Stretching zero-point energy of 4-methyleneoxetan-2-one

Consider the 4 bonds to hydrogen of 4-methyleneoxetan-2-one (SMILES C=C1CC(=O)O1), leaving out all other motion: 1 is C–H (1.090 Å, a = 1.91 Å⁻¹); 2 is C–H (1.091 Å, a = 1.9 Å⁻¹); 3 and 4 are C–H (1.101 Å, a = 1.93 Å⁻¹). With Δrᵢ a bond's extension and aᵢ its Morse parameter, let xᵢ = aᵢΔrᵢ ∈ ℝ, pᵢ = −i∂/∂xᵢ and yᵢ = 1 − exp(−xᵢ). Wilson's kinetic matrix and B3LYP/def2-SVP force constants, rounded and without couplings under 0.4%, give symmetric matrices g and f. In cm⁻¹, H = p·gp + y·fy, with

p·gp = 66.1p₁² + 65.5p₂² + 67.5(p₃² + p₄²) − 5p₁p₂ − 3.5p₃p₄,
y·fy = 39500y₁² + 39700y₂² + 36100(y₃² + y₄²) + 400y₃y₄.

Bound its lowest eigenvalue E. All claims are about this model, not about experiment.

Bounds, including any figure marked "at least", are rounded outwards (lower ones down, upper ones up); within lower bounds, ε and d·η/2 are rounded up, and the bonds' energies down, while the full N is shrunk slightly. The percentages below come from the printed numbers.

Uncoupled, each bond would be a Morse oscillator with energy √(gᵢᵢfᵢᵢ) − gᵢᵢ/4, in all 1599.3184 + 1596.1851 + 2·1544.1343 = 6283.7721. Since |2gᵢⱼpᵢpⱼ| ≤ ε(gᵢᵢpᵢ² + gⱼⱼpⱼ²) for ε = |gᵢⱼ|/√(gᵢᵢgⱼⱼ), and likewise for f, paying for the cross terms leaves the shares (0.962, 0.962, 0.974, 0.974) of the gᵢᵢ and (1, 1, 0.994, 0.994) of the fᵢᵢ. So E ≥ 1568.94 + 1565.87 + 2·1519.51 = 6173.83, and with one quantum in bond 3 the next level is at least 9114.25.

Completing a square with any vector field F(x) gives p·gp ≥ div F − F·g⁻¹F. Take F = N(y − η) for a matrix N with diagonal d, so that div F = Σdᵢ(1 − yᵢ), and put η = f⁻¹d/2. What remains is a quadratic form, and

E ≥ tr N − d·η/2 whenever f − Nᵀg⁻¹N ⪰ 0.

For N = diag(1584.8, 1581.6, 1544.9, 1544.9) that matrix has the pivots 1450, 3.96, 717, 0.273, and E ≥ 6256.2 − 64.53. The choice N = √(gf) makes the matrix vanish. Its trace is half the sum of the harmonic frequencies 3089.8, 3153.5, 3166.4, 3289.3, which before their rounding is at least 6349.4528. It has d = (1615.55, 1612.27, 1560.82, 1560.82) and η = (0.0205, 0.0203, 0.0215, 0.0215), whose unrounded values give d·η/2 ≤ 66.4439. A rounded version that passes the test exactly is N = [1615.55, −30.75, 0, 0; −30.59, 1612.26, 0, 0; 0, 0, 1560.81, −15.91; 0, 0, −15.91, 1560.81], which gives 6282.986.

From above, take the product of exp(−bᵢ(1 − mᵢ)xᵢ + bᵢyᵢ), with b = (24.45, 24.62, 23.13, 23.13) and means ⟨y⟩ = m = (0.0205, 0.0203, 0.0215, 0.0215). Its energy is 3109.152 (kinetic) + 3108.287 (variances) + 66.519 (m·fm). Ritz's method multiplies it by polynomials in y. Each distance below is to the best opposite bound, 6283.015729 or 6283.015730, relative to the anharmonic correction 66.4439.

method | bound | distance | time
N diagonal | ≥ 6191.67 | 137% | 20 ms
N on bonds that meet (8 entries) | ≥ 6283.0089 | 0.010% | 30 ms
N full (16 entries) | ≥ 6283.0089 | 0.010% | 1 ms
degree 0 (1 function) | ≤ 6283.96 | 1.4% | 40 ms
degree 2 (15 functions) | ≤ 6283.029 | 0.020% | 30 ms
degree 4 (70 functions) | ≤ 6283.015743 | 2.1×10⁻⁵% | 40 ms
degree 6 (210 functions) | ≤ 6283.015730 | 1.5×10⁻⁶% | 50 ms

Temple's inequality, with the variance 0.0008652 at degree 6 and the next level's bound 9114.25, gives E ≥ 6283.015729. That beats the full N. So 6283.015729 ≤ E ≤ 6283.015730 for 4-methyleneoxetan-2-one, and the uncoupled value is too high by at least 0.75.

Forcing some entries of N to zero, and maximizing its trace again, shows what the 4 kinds of pair with the largest |NᵢⱼNⱼᵢ| are worth; the loss is the fall in the lower bound. Couplings are relative to the geometric mean of the diagonal, and the correlation of the y's is the Ritz state's.

pairs | bonds | in g | in f | correlation | loss
(1,2) | C–H, C–H | −0.038 | 0 | −0.019 | 60
(3,4) | C–H, C–H | −0.026 | 0.006 | −0.016 | 31
(1,3) (1,4) | C–H, C–H | 0 | 0 | −1×10⁻¹¹ | <0.3
(2,3) (2,4) | C–H, C–H | 0 | 0 | −1×10⁻¹¹ | <0.3

For other masses, recalculate the full N, and the Ritz value at degree 6 with b and m adapted to the new g. A deuteron on bond 1 makes g₁₁ = 35.61 and 5860.4579 ≤ E ≤ 5860.4662. A deuteron on bond 2 makes g₂₂ = 35.33 and 5861.9774 ≤ E ≤ 5861.9856. A deuteron on bond 3 makes g₃₃ = 36.37 and 5875.4124 ≤ E ≤ 5875.4199. In this model deuterium therefore prefers bond 1 (C–H), by at least 1.5 cm⁻¹.

Gaps and ratios use the printed bounds unless stated. Intermediate decimals and uncertified values are each rounded from full precision. The final lower bound is from Temple's inequality. The rounded N that is printed proves less.